Lower bounds from smaller clusters, for t t d̄ K⁻

Four point charges move in continuous three-dimensional space, with H = Σ pᵢ²/2mᵢ + Σᵢ<ⱼ qᵢqⱼ/rᵢⱼ and ħ = 1. Particles 1 to 4 are t, t, d̄, K⁻, with charges +1, +1, −1, −1 and masses 26.58, 26.58, 17.75, 4.672 in muon masses, so that energies are in muonic hartree. Only Coulomb forces act, and nothing decays. E is the bottom of the spectrum, at zero total momentum, with identical particles symmetric in space. Labels such as 13 name groups of particles. Bound E by splitting H.

Bounds are rounded outwards (lower ones down, upper ones up), with the hydrogen molecules' inverse masses rounded down. Gaps, and percentages of them, come from the printed numbers.

If H is split into pieces, E is at least the sum of their ground energies. An attraction −g/r with kinetic energy νk²/2, where the momentum k is conjugate to the separation, has the ground energy −g²/(2ν). An isolated pair has ν = 1/mᵢ + 1/mⱼ:
attracting pairs | g | ν | energy alone
13, 23 | 1 | 1/26.58 + 1/17.75 | −5.321
14, 24 | 1 | 1/26.58 + 1/4.672 | −1.987

Drop the repulsions (12, 34) and divide each particle's kinetic energy equally among its attractions. Rounded down, the pairs get ν₁₃ = ν₂₃ = 0.04698; ν₁₄ = ν₂₄ = 0.1258, so E ≥ −½[2 × 1/0.04698 + 2 × 1/0.1258] ≥ −29.235. Better, particle 1 gives all to 13; 2 gives all to 23; 3 gives 0.5 to 13 and 0.5 to 23; 4 gives 0.5 to 14 and 0.5 to 24. Then ν₁₃ = ν₂₃ = 0.06579; ν₁₄ = ν₂₄ = 0.1070, and E ≥ −½[2 × 1/0.06579 + 2 × 1/0.1070] ≥ −24.546.

At zero total momentum p₁ can be eliminated, and any combination Σcₙpₙ with cⱼ − cᵢ = 1 (and c₁ = 0) is conjugate to the separation of i and j. A semidefinite program picks
k₁₃ = 0.632p₂ + p₃ + 0.415p₄, ν₁₃ = 0.0799
k₁₄ = 0.199p₂ + 0.131p₃ + p₄, ν₁₄ = 0.1425
k₂₃ = −0.632p₂ + 0.368p₃ − 0.217p₄, ν₂₃ = 0.0799
k₂₄ = −0.199p₂ − 0.068p₃ + 0.801p₄, ν₂₄ = 0.1425
To three decimals, Σνk² is 0.075p₂² + 0.094p₃² + 0.251p₄² + 0.075p₂·p₃ + 0.075p₂·p₄ + 0.075p₃·p₄, and twice the kinetic energy is 0.075p₂² + 0.094p₃² + 0.252p₄² + 0.075p₂·p₃ + 0.075p₂·p₄ + 0.075p₃·p₄. Unrounded, the latter minus the former is positive semidefinite. So E ≥ −½[2 × 1/0.0799 + 2 × 1/0.1425] ≥ −19.534.

A triple can also keep part of a repulsion. Each takes a positive part of the kinetic form, which fixes its three ν (rounded here, with their shares of the isolated values; the rest of each is spent in triples that lack that pair). Its energy is at least inf (hφ)/φ for its Hamiltonian h and any φ > 0 (Barta). Here log φ is a polynomial of 255 terms in compactified distances, and Bernstein expansions verify the infimum. With optimized shares:
134 (and likewise 234): potential −0.33/r₁₃ − 0.58/r₁₄ + 0.5/r₃₄, with ν₁₃ = 0.03340 (36%), ν₁₄ = 0.09469 (38%), ν₃₄ = 0.03018 (11%). Its pair 14 alone would have −1.776, and the triple is above −1.7900.
123: potential −0.67/r₁₃ − 0.67/r₂₃ + 0.77/r₁₂, with ν₁₃ = 0.06001 (64%), ν₂₃ = 0.06001 (64%), ν₁₂ = 0.00954 (13%). Its pair 13 alone would have −3.740, and the triple is above −3.7723.
124: potential −0.42/r₁₄ − 0.42/r₂₄ + 0.23/r₁₂, with ν₁₄ = 0.1284 (51%), ν₂₄ = 0.1284 (51%), ν₁₂ = 0.0002 (0.27%). Its pair 14 alone would have −0.6869, and the triple is above −1.2286.
So E ≥ −2 × 1.7900 − 3.7723 − 1.2286 ≥ −8.581.

Alternatively, keep all six forces. At each distance R of its nuclei, a hydrogen molecule's electrons lie above the clamped curve W(R), which includes 1/R and is bounded below separately. Let −ε(s) be the resulting lower bound on the nuclear motion sk²/2 + W, so that ε(0) = 1.1746. Let 3 and 4 play the molecule's electrons, with an inverse mass of at least a = 0.05633, and keep only the relative motion of 1 and 2, whose inverse masses, rounded down, add up to ν = 0.07524. Scaling gives s = ν/a ≥ 1.3, and E ≥ −ε/a = −1.0118/0.05633 ≥ −17.963. Better, give a share θ of the whole potential to this molecule, with a = 0.05633, and the rest to a second, of opposite charges, in which 1 and 2 play the electrons, with inverse mass b = 0.03649. What is left lets the nuclei vibrate with s = (0.07524 − 2b)/a ≥ 0.04 and (0.27033 − 2a)/b ≥ 4.3. So E ≥ −1.1181θ²/a − 1.0118(1 − θ)²/b, whose maximum, near θ = 0.583, is at least −11.569. The value ε = 1.0118 isn't set by the well, but is all that is proved about W beyond R = 170.

From above, 200 correlated Gaussians give E ≤ −7.617, in ball arithmetic. Relative to that energy:
pieces | E ≥ | gap | seconds
pairs, equal shares | −29.235 | 284% | –
pairs, tuned shares | −24.546 | 222% | –
pairs, mixed momenta | −19.534 | 156% | 0.02
triples | −8.581 | 13% | 89
one hydrogen molecule | −17.963 | 136% | –
two hydrogen molecules | −11.569 | 52% | –
Thus −8.581 ≤ E ≤ −7.617, from the row for triples. Triples close 92% of the gap that pairs leave.

The rest is uncertified. The triples' own trial energies add up to −8.510, so up to about 7.4% of their gap comes from bounding them, and the rest from the splitting. With the repulsions dropped, the best triples would give about −19.0. In the Gaussian state the repulsion is 3.70 (12) and 2.80 (34), or 55% of the pairs' gap of 11.917. Each triple's mean in that state exceeds its bound. The last column is the loss, relative to |E|, of the best splitting without that triple and its copies.
triple | mean | excess, over all copies | loss without it
134 (×2) | −1.5020 | 0.5760 | 42%
123 | −3.6260 | 0.1463 | 53%
124 | −0.9871 | 0.2415 | 10%

The relaxations' optimal ⟨1/r⟩, beside the Gaussian state's:
pairs | coupling | pairs' optimum | triples' optimum | Gaussians
12 | +1 | dropped | 2.7 | 3.70
13, 23 | −1 | 12.5 | 7.2 | 7.45
14, 24 | −1 | 7.02 | 3.6 | 3.42
34 | +1 | dropped | 1.8 | 2.80